Weighted clusters for the spin-3/2 Heisenberg model on the stacked triangular lattice, J = (1, 0.5)

Spins 3/2 sit on the infinite stacked triangular lattice (identical layers directly above each other). Its 3D cell has one site (A), and A(1,0,0) is A shifted by (1,0,0) cells. Each cell's four bonds form two symmetry classes:
class 1, J₁ = 1: A–A(1,0,0), A–A(0,1,0), A–A(1,−1,0) (in a layer, making sheets)
class 2, J₂ = 0.5: A–A(0,0,1) (between layers, making chains)
H = Σ J Sᵢ·Sⱼ counts each bond once, with ħ = 1. Bound the ground-state energy per site, e.

Bounds are rounded outwards (lower ones down, upper ones up). Unless stated otherwise, gaps and percentages come from the printed numbers.

Let c₁, c₂ be the means of ⟨S·S⟩ over each class. Then e = 3c₁ + 0.5 c₂. Adding angular momenta shows 2c₂ ≥ −6 on a two-arm star (A, A(0,0,1), A(0,0,−1)) and 3c₁ ≥ −21/4 on a triangle (A, A(1,0,0), A(0,1,0)). Multiplying by 0.25 and 1 and summing gives e ≥ −6.7500.

Any state bounds e from above. These repeat a unit along the given cell vectors, perhaps with commuting or disjoint gates on top, so that interval arithmetic can evaluate them on the infinite lattice.
optimized unit | repeated by | e ≤
six unentangled spins | (2,−1,0) (1,1,0) (0,0,2) | −4.5 + 10⁻⁶
six spins with 24 commuting gates exp(−iθSᶻSᶻ), one a bond, in local axes | (2,−1,0) (1,1,0) (0,0,2) | −4.8374
one 6-site cluster | (2,−1,0) (1,1,0) (0,0,2) | −4.6325
one 6-site cluster joined by three 2-site gates | (2,−1,0) (1,1,0) (0,0,2) | −4.6867

For Anderson's cluster bound, spread one cell's total couplings, 3 for c₁ and 0.5 for c₂, over the matching terms in a cluster, to make an operator W. Averaged over its symmetry copies, ⟨W⟩ = e in the ground state, so e ≥ λ for its lowest eigenvalue λ. The weights can be tuned, and other terms added with weights that cancel over equivalent places, since neither changes that average. These are five of 12 clusters tried with tuned weights, each the best trade-off of bound and simplicity in its size range, except IV, picked as a weaker contrast:
I, a class-2 bond with two of its 14 neighbours: A, A(0,0,1), A(0,−1,0), A(−1,1,0)
II, a class-2 bond with three of its 14 neighbours: A, A(0,0,1), A(−1,0,0), A(0,−1,0), A(−1,1,0)
III, a square with two of its 20 neighbours: A, A(1,0,0), A(1,0,1), A(0,0,1), A(0,1,0), A(1,−1,0)
IV, a class-1 bond with four of its twelve neighbours: A, A(1,0,0), A(0,0,1), A(0,0,−1), A(1,0,1), A(1,0,−1)
V, A with seven of its eight neighbours: A, A(−1,0,0), A(0,−1,0), A(−1,1,0), A(0,1,0), A(1,−1,0), A(0,0,1), A(0,0,−1)

The table has certified lower bounds on e, with the number of free weights in brackets. The gap is from a row's best bound to the best trial state's energy, relative to that energy's magnitude, 4.8374.
cluster | sites | bonds by class | equal weights | tuned weights | added pair terms | added four-site terms | gap | seconds
I | 4 | 2+1 | −9.8864 | none free | none free | none free | 104% | <0.1
II | 5 | 5+1 | −6.9048 | −5.9112 (2) | −5.7605 (6) | −5.7082 (7) | 18% | 0.2
III | 6 | 6+2 | −6.9513 | −5.7765 (2) | −5.7216 (6) | −5.6340 (7) | 16% | 0.5
IV | 6 | 3+4 | −11.5443 | −11.4850 (1) | −11.4849 (2) | none free | 137% | 0.3
V | 8 | 9+2 | −6.2046 | −5.4007 (4) | −5.3438 (16) | not run | 10% | 8
On V, tuned weights close 59% of the gap from −6.2046 and added pair terms 4.2%. The 5 sites of II beat the 6 of IV by 5.7767.

Number the sites of V from 1 to 8. Each row's terms share its weight evenly.
for | terms | equal weight | mean in a ground state of that W | tuned weight
c₁ | 1–2 | 1/3 | −1.907 | 0.5
c₁ | 1–3, 1–4 | 2/3 | 1.620 | 1.02
c₁ | 1–5, 1–6 | 2/3 | −2.118 | 0.58
c₁ | 2–3, 2–4 | 2/3 | −2.737 | 0.46
c₁ | 3–6, 4–5 | 2/3 | −3.122 | 0.44
c₂ | 1–7, 1–8 | 0.5 | −2.661 | 0.5
Equal weights let c₁ be −3.122 on 3–6 but 1.620 on the equivalent 1–3. Tuning gives these two terms the weights 0.22 and 0.51, and both means become −1.402 in a mixture of the tuned W's lowest states. For total Sᶻ = 4, 5, 6, 7, 8, W's lowest levels are −5.4030, −5.4030, −5.4030, −5.2522, −4.9365, and no other sector goes below the least of them. With these rounded weights, interval Cholesky factorization proves W ≥ −5.4031, so e ≥ −5.4031. The table's −5.4007 comes from a separate certificate, with the weights tuned to seven decimals.

That optimum still tells apart operators that the lattice makes equivalent. Added terms equalize the sets (a), (b) and (c) in turn, each the best of up to four tried, using eight of the twelve further free weights.
set | added terms | mean just before its turn | weight
(a) | (S·S)² on 1–2 | 4.962 | 0.024
(a) | (S·S)² on 1–3, 1–4 | 4.845 | −0.022
(a) | (S·S)² on 1–5, 1–6 | 5.245 | 0.066
(a) | (S·S)² on 2–3, 2–4 | 4.892 | −0.015
(a) | (S·S)² on 3–6, 4–5 | 4.105 | −0.053
(b) | S·S on 2–5, 2–6 | 2.156 | 0.106
(b) | S·S on 3–4 | 2.087 | −0.032
(b) | S·S on 5–6 | 2.071 | −0.074
(c) | S·S on 2–7, 2–8 | 1.141 | −0.064
(c) | S·S on 3–7, 3–8, 4–7, 4–8 | 1.114 | −0.003
(c) | S·S on 5–7, 5–8, 6–7, 6–8 | 1.190 | 0.067
The six earlier weights are now 0.47, 0.977, 0.805, 0.372, 0.376, 0.5. With this rounding, W ≥ −5.3512, so e ≥ −5.3512, a gain of 0.0519. With unrounded weights, the three steps bring 86%, 11% and 3% of the gain. The table's −5.3438 comes from a separate certificate, with all 16 free weights tuned to seven decimals.

The best lower bound is the table's entry for V with added pair terms, whose certificate isn't printed. So −5.3438 ≤ e ≤ −4.8374, which is 0.3374 to 0.8438 below the unentangled state's −4.5. Diagonalizing 10 sites with periods (2,0,−1) (1,−2,1) (0,2,1) gives an uncertified −3.3507, which the upper bound rules out for the infinite lattice.
uncertified mean | optimum of cluster V | best trial state | difference × coefficient in e
c₁ | −1.3865 | −1.2331 | 0.4602
c₂ | −2.3682 | −2.2761 | 0.0461
The last column adds up to 0.5063, which differs from cluster V's gap of 0.5064 owing to rounding.

Retuning cluster III, without added terms, at other values of J₂ gives these bounds, beside its uncertified means:
J₂ | e ≥ | c₁ | c₂
−0.1 | −4.9263 | −1.58 | 1.84
0.1 | −4.9031 | −1.58 | −1.70
0.3 | −5.2979 | −1.54 | −2.21
0.7 | −6.3093 | −1.46 | −2.77
0.9 | −6.8785 | −1.42 | −2.92
1.3 | −8.0882 | −1.35 | −3.11
Used as a trial state at another J₂, the original ground state has energy e + (c₂)(J₂ − 0.5), which can't be below that row's bound. Since e ≤ −4.8374, J₂ = −0.1 gives c₂ ≤ (−4.9263 + 4.8374)/(−0.6) ≤ 0.149.